When does the finite-range well 1 + 3r² first bind in the s wave? Pointwise and averaged bounds

Take H = −∇² − g v(r) (ħ = 1, mass ½) in the continuum in three dimensions, with v(r) = 1 + 3r² for r < 1 and v = 0 beyond. Bound states with ℓ = 0 appear at g = g₁, g₂, …. Write the radial function at zero energy as f, and bound g₁ by iterating from f₀ = 1 − r²/3. Compare the start 1 − r⁴/5, and the case of ℓ = 1.

Bounds are rounded outwards (lower ones down, upper ones up), and Temple's parameter ρ is rounded down. Errors and gaps come from the printed numbers.

Let h = Gf be the bounded solution of −h″ − 2h′/r = v f on r ≤ 1 with h′(1) = −h(1), which joins on to the radial function 1/r outside. G has a positive kernel and eigenvalues 1/gⱼ, so g₁ lies between the extremes of f/Gf for any positive f (Collatz–Wielandt). Put fₙ₊₁ = Gfₙ.

v f₀ = 1 + 8r²/3 − r⁴
f₁ = 1 − r²/6 − 2r⁴/15 + r⁶/42
f₀/f₁ has its minimum (2/3)/(76/105) = 35/38 ≈ 0.92105 at r = 1, and has its maximum 1/1 = 1 at r = 0. Indeed f₀ − (35/38)f₁ = (1 − r²)²(18 − 5r²)/228 ≥ 0.
v f₁ = 1 + 17r²/6 − 19r⁴/30 − 79r⁶/210 + r⁸/14
f₂ = 5357/5040 − r²/6 − 17r⁴/120 + 19r⁶/1260 + 79r⁸/15120 − r¹⁰/1540
f₁/f₂ has its minimum (76/105)/(8048/10395) = 1881/2012 ≈ 0.93489 at r = 1, and has its maximum 1/(5357/5040) = 5040/5357 ≈ 0.94083 at r = 0. Indeed f₁ − (1881/2012)f₂ = (1 − r²)²(21321 + 5962r² − 12407r⁴ + 2052r⁶)/3380160 ≥ 0.

G is symmetric, so aᵢ₊ⱼ = ∫₀¹ r² v fᵢ fⱼ dr depends only on i + j, and each aₖ/aₖ₊₁ is a Rayleigh quotient above g₁.
a₀ = 1/3 + 7/15 − 17/63 + 1/27 = 536/945 ≈ 0.5671958
a₁ = 1/3 + 1/2 − 71/315 − 52/2835 + 62/3465 − 1/546 = 245536/405405 ≈ 0.6056561, a₀/a₁ = 28743/30692 ≈ 0.9364981
a₂ ≈ 0.64693573, a₁/a₂ = 4565435/4876601 ≈ 0.9361920
a₃ ≈ 0.69104721, a₂/a₃ ≈ 0.9361672
a₄ ≈ 0.73816805, a₃/a₄ ≈ 0.9361652

Temple's inequality needs a number ρ ≤ g₂. Here Tr G = ∫₀¹ r v dr = 5/4 = 1.25, so g₁ ≤ a₁/a₂ ≤ 0.9362 gives g₂ ≥ 1/(5/4 − 1/0.9362) ≥ 5.49. With ρ = 5.49, g₁ ≥ (ρaₖ₊₁ − aₖ)/(ρaₖ₊₂ − aₖ₊₁) if the numerator is positive, and k = 0 gives about 2.757856/2.946021. The row for fₙ gives the extremes of fₙ₋₁/fₙ, and then Temple's lower and Rayleigh's upper bound from the unrounded moments up to a₂ₙ, each pair with its relative gap.

iterate | least ratio | greatest | gap/g₁ | Temple | Rayleigh | gap/g₁
f₁ | 0.921 | 1.000 | 8.4% | 0.936129 | 0.936193 | 0.0068%
f₂ | 0.9348 | 0.9409 | 0.65% | 0.93616475 | 0.93616517 | 0.000045%

A validated node count gives 0.9361649875 < g₁ < 0.9361649876, and g₂ ≈ 11.49. Measured from the middle of that interval, the last step divided the least ratio's error by 11 and Rayleigh's by 150.

Starting instead from f₀ = 1 − r⁴/5:
v f₀ = 1 + 3r² − r⁴/5 − 3r⁶/5
f₁ = 137/120 − r²/6 − 3r⁴/20 + r⁶/210 + r⁸/120
f₀/f₁ has its minimum 1/(137/120) = 120/137 ≈ 0.87591 at r = 0, and has its maximum (4/5)/(88/105) = 21/22 ≈ 0.95455 at r = 1. Indeed f₀ − (120/137)f₁ = r²(700 − 329r² − 20r⁴ − 35r⁶)/4795 ≥ 0.
v f₁ = 137/120 + 391r²/120 − 13r⁴/20 − 187r⁶/420 + 19r⁸/840 + r¹⁰/40
f₂ = 20593/16800 − 137r²/720 − 391r⁴/2400 + 13r⁶/840 + 187r⁸/30240 − 19r¹⁰/92400 − r¹²/6240
f₁/f₂ has its minimum (137/120)/(20593/16800) = 19180/20593 ≈ 0.93138 at r = 0, and has its maximum (88/105)/(603968/675675) = 70785/75496 ≈ 0.93760 at r = 1. Indeed f₁ − (19180/20593)f₂ = r²(234984750 + 38693655r² − 214887816r⁴ + 57299242r⁶ + 4263714r⁸ + 3322935r¹⁰)/22262680440 ≥ 0.
a₀ = 1/3 + 3/5 − 2/35 − 2/15 + 1/275 + 3/325 = 18912/25025 ≈ 0.7557243
a₁ = 46343296/57432375 ≈ 0.8069194, a₀/a₁ = 1356345/1448228 ≈ 0.9365549
a₂ ≈ 0.8619122, a₁/a₂ ≈ 0.9361967
So a₁/a₂ gives g₁ ≤ 0.936197, an error of 0.0034% instead of 0.0030%, and f₁/f₂ lies between 0.9313 and 0.9376, a gap of 0.67% instead of 0.65%.

For ℓ = 1, the radial function is r f, −h″ − 4h′/r = v f with h′(1) = −3h(1), and aᵢ₊ⱼ = ∫₀¹ r⁴ v fᵢ fⱼ dr. From f₀ = 1 − 3r²/5:
v f₀ = 1 + 12r²/5 − 9r⁴/5
f₁ = 4/15 − r²/10 − 3r⁴/35 + r⁶/30
f₀/f₁ has an interior minimum just above 3.491 at r ≈ 0.85, and has its maximum 1/(4/15) = 15/4 = 3.75 at r = 0.
v f₁ = 4/15 + 7r²/10 − 27r⁴/70 − 47r⁶/210 + r⁸/10
f₂ = 211/2800 − 2r²/75 − r⁴/40 + r⁶/140 + 47r⁸/18480 − r¹⁰/1300
f₁/f₂ has its minimum (4/35)/(816/25025) = 715/204 ≈ 3.5049 at r = 1, and has its maximum (4/15)/(211/2800) = 2240/633 ≈ 3.5387 at r = 0.
a₀ = 1/5 + 9/35 − 9/25 + 27/275 = 376/1925 ≈ 0.1953247
a₁ = 4/75 + 27/350 − 47/525 + 4/5775 + 41/2275 − 1/250 = 20896/375375 ≈ 0.05566700, a₀/a₁ = 9165/2612 ≈ 3.508806
a₂ ≈ 0.015866110, a₁/a₂ = 4429299/1262431 ≈ 3.508547
a₃ ≈ 0.0045221849, a₂/a₃ ≈ 3.508505
a₄ ≈ 0.0012889233, a₃/a₄ ≈ 3.508498
Tr G = 5/12 ≈ 0.41667 and g₁ ≤ a₁/a₂ ≤ 3.509 allow ρ = 7.59. Temple's quotient at f₂ is about 0.018457273/0.0052607429, so the moments give 3.5084917 ≤ g₁ ≤ 3.5084981, while f₁/f₂ lies between 3.5049 and 3.539. These gaps are 0.00018% and 0.97% of the node count's g₁ ≈ 3.508496.